Slowest relaxation of a stirred mixture of 5 species

N particles react by
A + B ⇌ B + C, k = 2 forward, 1 back
A + C ⇌ 2C, k = 2 forward, 1 back
A + D ⇌ B + D, k = 2 forward, 1 back
A + E ⇌ C + D, k = 3 forward, 1 back
2B ⇌ 2C, k = 1 forward, 1 back
B + D ⇌ C + D, k = 1 forward, 1 back
D + E ⇌ 2E, k = 2 forward, 3 back
at rates k·nn′/N, or k·n(n − 1)/N for like reactants. Bound the master equation's least nonzero decay rate Δ, over all compositions, as N → ∞.

All bounds are rounded outwards (lower ones down, upper ones up). The percentage width comes from the printed bounds.

Write dp/dt = −Hp/N. Detailed balance holds at A:B:C:D:E = 1:2:2:3:2, so H is similar to a sum of positive terms hᵢⱼ, one for each pair of particles. It conserves n(D) + n(E). Two particles: H = [[2,−1], [−2,1]] on AB,BC; H = [[2,0,−2], [0,2,−2], [−2,−2,4]] on AC,BB,CC; H = [[2,0,−1,0], [0,3,0,−1], [−2,0,2,−1], [0,−3,−1,2]] on AD,AE,BD,CD; H = [[2,−6], [−2,6]] on DE,EE; and H = 0 on any other pair. So a pair term has norm 8.

Upper bounds. The fractions obey a′ = −2ab − 2ac − 2ad − 3ae + bc + bd + c² + cd, b′ = 2ad − 2b² − 2bd + 2c² + cd, c′ = 2ab + 2ac + 3ae + 2b² − bc + bd − 3c² − 2cd, d′ = 3ae − cd − 2de + 3e², e′ = −3ae + cd + 2de − 3e². Near an equilibrium, linear observables are eigenfunctions up to an error of order 1/√N, so each nonzero eigenvalue x of the linearized dynamics is at least Δ. Among the species present, its matrix is minus the Jacobian. For absent species it is instead minus the rate matrix of one such particle in that background, which counts as lost when a reaction leaves two of them. A search for equilibria with low x gave these examples. By composition A:B:C:D:E,
0:0:0:1:0 has [[2,−1,0,0,0], [−2,2,−1,0,0], [0,−1,2,0,0], [0,0,0,0,0], [0,0,0,0,2]], x(x − 2)²(x² − 4x + 1) = 0, so Δ ≤ 2 − √3 ≤ 0.2680.
0:0:0:3:2 has [[12,−3,−3,0,0], [−6,6,−3,0,0], [−6,−3,6,0,0], [0,0,0,4,−6], [0,0,0,−4,6]]/5, x²(5x − 9)(x − 2)(x − 3) = 0, so Δ ≤ 9/5.
1:2:2:0:0 has [[8,0,−4,0,0], [0,8,−8,0,0], [−8,−8,12,0,0], [0,0,0,2,−3], [0,0,0,−2,3]]/5, x²(x − 1)(5x − 8)(x − 4) = 0, so Δ ≤ 1.
6:12:12:3:2 has [[60,−3,−27,−12,18], [−6,54,−51,0,0], [−54,−51,78,12,−18], [−6,0,3,16,−24], [6,0,−3,−16,24]]/35, x²(1715x³ − 11368x² + 21651x − 11916) = 0, so Δ ≤ 0.9804.
1:2:2:3:2 has [[20,−3,−7,−2,3], [−6,14,−11,0,0], [−14,−11,18,2,−3], [−6,0,3,6,−9], [6,0,−3,−6,9]]/10, x²(40x³ − 268x² + 556x − 351) = 0, so Δ ≤ 1.208.
1:2:2:6:4 has [[32,−6,−10,−2,3], [−12,20,−14,0,0], [−20,−14,24,2,−3], [−12,0,6,10,−15], [12,0,−6,−10,15]]/15, x²(135x³ − 909x² + 1938x − 1300) = 0, so Δ ≤ 1.390.

Lower bounds. H² sums products of pair terms that coincide (≥ 0), share one particle (T) or are disjoint (R ≥ 0). If T + tR ≥ κH for n particles and some fixed t, averaging over the n-subsets of N particles gives T + tR(n − 3)/(N − 3) ≥ κH(N − 2)/(n − 2). For large N the left side is at most H², so Δ ≥ κ/(n − 2). For n = 3, κ is the least generalized eigenvalue away from the zero mode. On the classes of connected states on which H acts:
AAB,ABC,BBB,BCC: H = [[4,−1,0,0], [−4,5,0,−4], [0,0,6,−2], [0,−4,−6,6]], T = [[8,−6,0,4], [−24,28,12,−26], [0,4,24,−12], [16,−26,−36,34]], 2κ³ − 21κ² + 58κ − 32 = 0, κ = 0.7324
AAC,ABB,ACC,BBC,CCC: H = [[4,0,−2,0,0], [0,6,−2,−2,0], [−4,−2,8,0,−6], [0,−4,0,4,−6], [0,0,−4,−2,12]], T = [[8,0,−12,0,12], [0,28,−16,−14,24], [−24,−16,60,12,−84], [0,−28,24,22,−60], [16,16,−56,−20,108]], 5κ⁴ − 90κ³ + 462κ² − 780κ + 304 = 0, κ = 0.5507
the 12 states connected to AAD: κ(66κ¹⁰ − 1223κ⁹ + 7422κ⁸ − 8119κ⁷ − 84088κ⁶ + 302334κ⁵ − 90666κ⁴ − 1113934κ³ + 2012396κ² − 1273728κ + 248112) = 0, κ = −2.823
ADD,ADE,AEE,BDD,BDE,BEE,CDD,CDE,CEE: H = [[4,0,0,−2,0,0,0,0,0], [0,7,−6,0,−1,0,−2,0,0], [0,−2,12,0,0,0,0,−1,0], [−4,0,0,4,0,0,−2,0,0], [0,−2,0,0,4,−6,0,−1,0], [0,0,0,0,−2,6,0,0,0], [0,−3,0,−2,0,0,4,0,0], [0,0,−6,0,−1,0,0,4,−6], [0,0,0,0,0,0,0,−2,6]], T = [[12,0,0,−8,0,0,2,0,0], [0,35,−66,2,−7,6,−12,6,0], [0,−22,90,0,2,0,4,−11,6], [−16,3,0,14,0,0,−8,0,0], [0,−14,12,0,8,−12,4,−4,6], [0,4,0,0,−4,0,0,2,0], [4,−18,18,−8,3,0,10,0,0], [0,12,−66,0,−4,6,0,11,−12], [0,0,12,0,2,0,0,−4,0]], 4κ⁸ − 49κ⁷ + 62κ⁶ + 855κ⁵ − 2214κ⁴ − 2800κ³ + 11420κ² − 6464κ − 1512 = 0, κ = −3.377
DDE,DEE,EEE: H = [[4,−6,0], [−4,10,−18], [0,−4,18]], T = [[8,−36,108], [−24,116,−360], [16,−80,252]], κ² − 16κ + 4 = 0, κ = 8 − 2√15
That proves nothing.
For n = 4, t = 1, κ is the least generalized eigenvalue away from the zero mode. On the classes of connected states on which H acts:
AAAB,AABC,ABBB,ABCC,BBBC,BCCC: H = [[6,−1,0,0,0,0], [−6,9,0,−4,0,0], [0,0,12,−2,−3,0], [0,−8,−6,12,0,−9], [0,0,−6,0,9,−6], [0,0,0,−6,−6,15]], T + R = [[24,−12,0,4,0,0], [−72,88,12,−66,0,36], [0,8,132,−36,−54,36], [48,−132,−108,190,60,−198], [0,0,−108,40,102,−108], [0,48,72,−132,−108,234]], 34κ⁵ − 1529κ⁴ + 24424κ³ − 171316κ² + 510480κ − 479232 = 0, κ = 1.689
the 8 states connected to AAAC: κ = 1.396
the 20 states connected to AAAD: κ = −2.305
the 18 states connected to AADD: κ = −2.586
the 12 states connected to ADDD: κ = −2.752
DDDE,DDEE,DEEE,EEEE: H = [[6,−6,0,0], [−6,14,−18,0], [0,−8,24,−36], [0,0,−6,36]], T + R = [[24,−72,108,0], [−72,264,−540,648], [48,−240,744,−1872], [0,48,−312,1224]], (κ − 16)(κ² − 40κ + 24) = 0, κ = 20 − 2√94
That proves nothing.

Lower bounds on Δ as n grows. Knabe's version uses only the n-particle gap ε and the pair term's norm, and the other columns are κ/(n − 2):
n | largest matrix | gap ε of H ≥ | Knabe (ε − 8)/(n − 2) | t = 0 | t = 1 | t = 100 | seconds
3 | 12 | 0.4532 | none | fails (≈ −3.4) | fails (≈ −3.4) | fails (≈ −3.4) | 0.03
4 | 20 | 0.7956 | none | fails (≈ −1.7) | fails (≈ −1.4) | fails (≈ −0.96) | 0.04
5 | 30 | 1.028 | none | fails (≈ −1.1) | fails (≈ −0.78) | fails (≈ −0.19) | 0.05
7 | 63 | 1.496 | none | fails (≈ −0.57) | fails (≈ −0.33) | 0.152 | 0.1
10 | 144 | 2.247 | none | fails (≈ −0.29) | fails (≈ −0.074) | 0.242 | 0.4
15 | 396 | 3.571 | none | fails (≈ −0.11) | 0.0796 | 0.2619 | 6

So 0.2619 ≤ Δ ≤ 0.2680, a width of 2.3% of the upper bound. A worst state (uncertified) at n = 15, t = 100 has mean composition 2:3:1:94:≈0%, against 0:0:0:100:0% for the best equilibrium above.